Counting the vibrational levels of ⁶³Cu⁺–³He

Let ρ = r/(2 Å) > 0 be the scaled separation in ⁶³Cu⁺–³He, and u = 1/ρ. Without rotation, in cm⁻¹,

H = −B d²/dρ² + V, B = 1.464, V = −748u⁴ − 3u⁶ − 4006u⁸ + 8014u¹⁰ − 5052u¹² + 1123u¹⁴.

B belongs to the reduced mass 2.878 daltons. V was fitted to counterpoise-corrected CCSD(T) energies in a diffuse triple-zeta basis from 1.7 to 6.3 Å (rms error 0.2% of the depth), so its coefficients are not the true long-range constants. The rounded numbers define H, whose continuum starts at 0.

Bound the number N of negative eigenvalues, and the scattering length of this model. All claims are about this model, not about experiment.

Bounds on the scattering length, and figures marked "at least" or "at most", are rounded outwards (lower ones down, upper ones up).

The substitution ψ(ρ) = ρφ(u) turns ⟨H⟩/B into ∫(φ′² + qφ²)du, where bound states have φ(0) = 0, and

q = V/(Bu⁴) ≈ −510.9 − 2.049u² − 2736u⁴ + 5474u⁶ − 3451u⁸ + 767.1u¹⁰.

The long tail is now a finite well, since q ≥ 0 beyond u ≈ 1.17933. Bargmann's bound is the integral of u|q| over that well, about 355.31 + 0.99 + 1226.99 − 2560.44 + 1795.95 − 462.7 = 356.1, so N ≤ 356.

The curve Au⁶ − Cu⁴ is solvable at zero energy, by u·exp(−√(A/B)u²/2) times Laguerre polynomials, and gains a level each time C/√(AB) passes 3, 7, 11, …. It lies under V for A = 1000 and C = 1714, as 966 − 1003u² − 4006u⁴ + 8014u⁶ − 5052u⁸ + 1123u¹⁰ ≥ 0. Then C/√(AB) = 44.80, so N ≤ 11.

By Sturm's oscillation theorem, N is the number of nodes of the solution of φ″ = qφ that decays into the repulsive wall; it need not vanish at u = 0. Enclose q between staircases and integrate from a point beyond which q ≥ 0. The higher staircase, started with φ = 0, raises H and can only lose nodes. The lower one, started with φ′ = 0, can only gain them. On 5 steps of 0.24, with the phase 0.24√(−q) of each step in units of π:

u | q at most | phase | nodes so far | q at least | phase | nodes so far
1.2 to 0.96 | 70 | – | 0 | −532 | 1.76 | 2
0.96 to 0.72 | −531 | 1.76 | 2 | −707 | 2.03 | 4
0.72 to 0.48 | −598 | 1.87 | 4 | −706 | 2.03 | 6
0.48 to 0.24 | −519 | 1.74 | 5 | −599 | 1.87 | 8
0.24 to 0 | −510 | 1.73 | 7 | −520 | 1.74 | 9

These staircases give 7 ≤ N ≤ 9. Once the two counts agree, no level crosses zero between the staircases, and the scattering length −2φ′(0)/φ(0) Å lies between theirs. Starting from u = 1.5:

steps | N | scattering length (Å) | time
16 | 8 to 9 | no bound | 40 ms
64 | 8 | [−216, −34] | 200 ms
256 | 8 | [−98, −55] | 10 ms
1024 | 8 | [−75.9, −67.9] | 50 ms
4096 | 8 | [−72.7, −70.8] | 200 ms
16384 | 8 | [−71.99, −71.54] | 800 ms

So ⁶³Cu⁺–³He has exactly 8 vibrational levels in this model. Bargmann's integral is 44.5 times that, and the solvable curve has 3 too many. The semiclassical count, the integer part of ∫√(−q)du/π + 1/4 = 8.824, is right. Gribakin and Flambaum's estimate of the length is −45.2075 tan 8.3235382π = −73.02 Å, which is too low by at least 1.0 Å. Some other isotopes, with 16384 steps:

pair | B | semiclassical | N | scattering length (Å)
⁶⁵Cu⁺–³He | 1.462 | 8.83 | 8 | [−75.08, −74.59]
⁶³Cu⁺–⁴He | 1.12 | 10.05 | 10 | [323.1, 330.0]

Gaps and ratios use the printed bounds unless stated. Intermediate decimals and uncertified values are each rounded from full precision.